Effective mass along ∇x from the ground state's density, in a simple cubic lattice with space group Pm3̄m

In the infinite continuum, H = −∇² + (∇²√ρ)/√ρ has ground state √ρ, where

ρ = 1 + 0.25 C₁ − 0.5 C₂ + 0.25 C₃
C₁ = cos x + cos y + cos z
C₂ = cos x cos y cos z
C₃ = cos 2x + cos 2y + cos 2z

For small k along ∇x the lowest band is φ|k|². Bound φ = m/m*, which is also a mean-field condensate's superfluid fraction at this density.

Bounds are rounded outwards (lower ones down, upper ones up). Percentages come from the printed numbers.

For periodic u, the state √ρ exp(iκ(x + u)) has energy κ²J, where J = ⟨ρ|∇(x + u)|²⟩ is a mean over the cell. The best u is exact to order κ², so φ = min J. Subdividing the cell proves 0.16 ≤ ρ ≤ 2.51, so φ ≥ 0.16. By Cauchy–Schwarz, any conserved current also gives a lower bound. A uniform one gives φ ≥ 1/⟨1/ρ⟩ ≥ 0.78, and straight streamlines (Leggett) the mean of each line's harmonic mean, φ ≥ 0.91. At fixed x, ρ averages to 1 + 0.25 cos x + 0.25 cos 2x, so the best u(x) gives the harmonic mean of that, φ ≤ 0.946.

Any u has a residual r = ∇·ρ∇(x + u), and correcting it would lower J by exactly ⟨r (−∇·ρ∇)⁻¹ r⟩. Replacing ρ there by its extremes puts the minimum between J − R/0.16 and J − R/2.51, where R = ⟨r (−∇²)⁻¹ r⟩. These 14 waves are needed, with −∇²f = tf:

wave | t | mean square
f₁ = sin x | 1 | 1/2
f₂ = sin x cos y cos z | 3 | 1/8
f₃ = sin 2x | 4 | 1/2
f₄ = sin x cos y + sin x cos z | 2 | 1/2
f₅ = sin 2x cos y + sin 2x cos z | 5 | 1/2
f₆ = sin x cos 2y + sin x cos 2z | 5 | 1/2
f₇ = sin 2x cos y cos z | 6 | 1/8
f₈ = sin x cos 2y cos z + sin x cos y cos 2z | 6 | 1/4
f₉ = sin 2x cos 2y + sin 2x cos 2z | 8 | 1/2
f₁₀ = sin 3x | 9 | 1/2
f₁₁ = sin 3x cos y cos z | 11 | 1/8
f₁₂ = sin x cos 3y cos z + sin x cos y cos 3z | 11 | 1/4
f₁₃ = sin 2x cos 2y cos 2z | 12 | 1/8
f₁₄ = sin 4x | 16 | 1/2

∇x·∇C₁ = −f₁, ∇x·∇C₂ = −f₂ and ∇x·∇C₃ = −2 f₃. So u = 0 has r = −0.25 f₁ + 0.5 f₂ − 0.5 f₃ and R = 0.25²×(1/2)/1 + 0.5²×(1/8)/3 + 0.5²×(1/2)/4 ≈ 0.07292, giving 0.544 ≤ φ ≤ 0.971, which gains nothing from below. Next vary u in f₁, f₂ and f₃.

−∇·(C₁∇f₁) = f₃ + f₄
−∇·(C₂∇f₁) = f₇
−∇·(C₃∇f₁) = (1/2) f₁ + f₆ + (3/2) f₁₀
−∇·(C₁∇f₂) = f₄ + 2 f₇ + 2 f₈
−∇·(C₂∇f₂) = (1/4) f₃ + (1/2) f₉ + (3/4) f₁₃
−∇·(C₃∇f₂) = (1/2) f₂ + (5/2) f₁₁ + (5/2) f₁₂
−∇·(C₁∇f₃) = f₁ + 4 f₅ + 3 f₁₀
−∇·(C₂∇f₃) = f₂ + 3 f₁₁
−∇·(C₃∇f₃) = 4 f₉ + 4 f₁₄

With coefficients c₁, c₂ and c₃, J = 1 + 0.25 c₁ − 0.125 c₂ + 0.5 c₃ + 0.5625 c₁² + 0.25 c₁c₃ + 0.390625 c₂² − 0.125 c₂c₃ + 2 c₃². Near its minimum, u = −0.2 f₁ + 0.14 f₂ − 0.11 f₃ has J ≈ 0.9393 and
r = 0.0025 f₁ + 0.0075 f₂ + 0.0075 f₃ + 0.015 f₄ + 0.11 f₅ + 0.05 f₆ − 0.17 f₇ − 0.07 f₈ + 0.145 f₉ + 0.1575 f₁₀ − 0.2525 f₁₁ − 0.0875 f₁₂ + 0.0525 f₁₃ + 0.11 f₁₄.
Then R ≈ 0.00633 (its largest parts being 22% from f₁₀, 21% from f₉ and 19% from f₅), so 0.899 ≤ φ ≤ 0.937. The best u has the symmetry of ∇x·∇ρ, and all such waves up to a cutoff give:

symmetrized waves in u | J ≤ | φ ≥ | φ ≤ | width/(1 − φ) | time
4 with t ≤ 4 | 0.940 | 0.900 | 0.937 | 55% | 0.6 ms
9 with t ≤ 8 | 0.936 | 0.919 | 0.935 | 24% | 0.4 ms
22 with t ≤ 14 | 0.9333 | 0.9303 | 0.9331 | 4.2% | 0.7 ms
49 with t ≤ 26 | 0.93264 | 0.93222 | 0.93262 | 0.59% | 0.8 ms
111 with t ≤ 49 | 0.932547 | 0.932506 | 0.932545 | 0.058% | 2 ms
246 with t ≤ 85 | 0.9325368 | 0.9325345 | 0.9325366 | 0.0031% | 4 ms

So 1.0723439 ≤ m*/m ≤ 1.0723464. Second order in ρ − 1 gives 1 − 0.07292, which is provably too low, by about 8.1% of 1 − φ.

Changing the modulation gives:

ρ | second order | certified φ
1 + 0.125 C₁ − 0.25 C₂ + 0.125 C₃ | 0.9818 | [0.9830, 0.9831]
1 − 0.125 C₁ + 0.25 C₂ − 0.125 C₃ | 0.9818 | [0.9788, 0.9789]
1 − 0.5 C₂ + 0.25 C₃ | 0.9583 | [0.9580, 0.9581]
1 + 0.25 C₁ + 0.25 C₃ | 0.9375 | [0.9418, 0.9419]
1 + 0.25 C₁ − 0.5 C₂ | 0.9583 | [0.9555, 0.9556]